Building a superpotential for the tanh-regularized Coulomb potential, one function at a time

In the continuum in three dimensions, H = −½∇² + V(r) in atomic units, with V(r) = −tanh(0.02r)/r. Bound the lowest level E with ℓ = 0 and with ℓ = 1 by factorizing H. Errors are relative to the binding energy.

Bounds are rounded outwards (lower ones down, upper ones up). Errors come from the printed numbers, unless stated otherwise.

For ℓ = 0 and any φ(r), let A = d/dr − 1/r + φ. On reduced radial functions H = ½A†A + L, where L = V + ½(φ′ + 2φ/r − φ²), so E ≥ inf L (Barta), as A†A ≥ 0. If the solution of Au = 0 has a finite norm and energy, it gives the upper bound ⟨L⟩. Maximizing inf L is a convex problem. Of 27 candidate terms, each step adds the one that does best and can be rounded and proved in interval arithmetic, with near ties going to the shorter formula. A few of the others, picked by rank, are compared with it, using unrounded and uncertified optima. The tables give each step's bounds, L at a few radii, and the time to round and prove the lower bound. Errors are measured from the middle of the node count's interval.

1. Alone, r/(10000 + r²) leaves an error of 0.19%. Using r e^(−0.0001r²) instead would make it 1.3 times as large, and using r/√(2500 + r²) instead would make it 3.7 times as large. With φ = 21.3r/(10000 + r²), L = −tanh(0.02r)/r + 31.95/(10000 + r²) − 248.145r²/(10000 + r²)² ≥ −0.016853, tightest at r ≈ 27. Here u = r (10000 + r²)^(−10.65).
2. Adding r/√(10000 + r²) removes 92% of the error. That gain would be 87% as large with r e^(−0.0004r²), under 1% with 1/√r and under 1% with a constant. With φ = 11.7r/(10000 + r²) + 0.0948r/√(10000 + r²), L = −tanh(0.02r)/r + 0.1422/√(10000 + r²) + 17.55/(10000 + r²) − 0.00449352r²/(10000 + r²) − 1.15656r²/(10000 + r²)^(3/2) − 80.145r²/(10000 + r²)² ≥ −0.016823, tightest at r ≈ 0 and 35. Here u = r (10000 + r²)^(−5.85) exp(−0.0948√(10000 + r²)).
3. Adding r/√(2500 + r²) removes 90% of the error. That gain would be 98% as large with r e^(−0.0004r²), 44% with e^(−0.01r) and 26% with 1/r. With φ = 7.2r/(10000 + r²) + 0.1215r/√(10000 + r²) + 0.00926r/√(2500 + r²), φ′ = −7.2(100 + r)(r − 100)/(10000 + r²)² + 1215/(10000 + r²)^(3/2) + 23.15/(2500 + r²)^(3/2) and L ≥ −0.0168205, tightest at r ≈ 20.

A validated node count gives −0.0168202152 < E < −0.0168202151.
step | lower | error | upper | error | L(4) | L(14) | L(24) | L(37) | L(60) | time
1 | −0.016853 | 0.19% | −0.0168187 | 0.0090% | −0.016807 | −0.016827 | −0.016850 | −0.016822 | −0.016375 | 20 ms
2 | −0.016823 | 0.017% | −0.016820194 | 0.00013% | −0.0168228 | −0.0168214 | −0.0168213 | −0.0168227 | −0.0167590 | 70 ms
3 | −0.0168205 | 0.0017% | −0.01682021460 | 3.3×10⁻⁶% | −0.01681978 | −0.01682035 | −0.01682045 | −0.01682036 | −0.01681245 | 0.1 s

Refitting without one term multiplies the final unrounded error by 71 (r/(10000 + r²)), 45 (r/√(10000 + r²)) and 10 (r/√(2500 + r²)). At step 3 the dual optimum (uncertified), the lowest-energy distribution that these terms can't rule out, puts probabilities 0.74 and 0.26 at r ≈ 19.8 and 43.1. Its ⟨r⟩ ≈ 25.9 and ⟨V⟩ ≈ −0.0183 compare with the true 25.5 and −0.0183.

For ℓ = 1, L = V + ½(φ′ + 4φ/r − φ²).

1. Alone, r/(10000 + r²) leaves an error of 0.36%. Using r e^(−0.0001r²) instead would make it 1.5 times as large, and using r/√(2500 + r²) instead would make it 3.0 times as large. With φ = 20.8r/(10000 + r²), L = −tanh(0.02r)/r + 52/(10000 + r²) − 237.12r²/(10000 + r²)² ≥ −0.014942, tightest at r ≈ 37. Here u = r² (10000 + r²)^(−10.4).
2. Adding r/√(10000 + r²) removes 88% of the error. That gain would be 80% as large with r e^(−0.0004r²). With φ = 11.4r/(10000 + r²) + 0.0902r/√(10000 + r²), L = −tanh(0.02r)/r + 0.2255/√(10000 + r²) + 28.5/(10000 + r²) − 0.00406802r²/(10000 + r²) − 1.07338r²/(10000 + r²)^(3/2) − 76.38r²/(10000 + r²)² ≥ −0.014895, tightest at r ≈ 0 and 43. Here u = r² (10000 + r²)^(−5.7) exp(−0.0902√(10000 + r²)).
3. Adding r/√(2500 + r²) removes 92% of the error. That gain would be 99.8% as large with r e^(−0.0004r²). With φ = 6.5r/(10000 + r²) + 0.1167r/√(10000 + r²) + 0.011455r/√(2500 + r²), φ′ = −6.5(100 + r)(r − 100)/(10000 + r²)² + 1167/(10000 + r²)^(3/2) + 28.6375/(2500 + r²)^(3/2) and L ≥ −0.01488929, tightest at r ≈ 27 and 52.

A validated node count gives −0.0148887655 < E < −0.0148887654.
step | lower | error | upper | error | L(10) | L(23) | L(34) | L(48) | L(70) | time
1 | −0.014942 | 0.36% | −0.0148859 | 0.019% | −0.014821 | −0.014892 | −0.014939 | −0.014888 | −0.014391 | 20 ms
2 | −0.014895 | 0.042% | −0.014888703 | 0.00042% | −0.0148928 | −0.0148893 | −0.0148920 | −0.0148927 | −0.0148032 | 70 ms
3 | −0.01488929 | 0.0035% | −0.0148887644 | 7.1×10⁻⁶% | −0.01488634 | −0.01488911 | −0.01488908 | −0.01488916 | −0.01488014 | 90 ms

At step 3 the dual optimum (uncertified), the lowest-energy distribution that these terms can't rule out, puts probabilities 0.66 and 0.34 at r ≈ 27 and 52. Its ⟨r⟩ ≈ 35.5 and ⟨V⟩ ≈ −0.0171 compare with the true 35.4 and −0.0171.

These factorizations alone put the excitation energy between 0.00193092 and 0.00193174.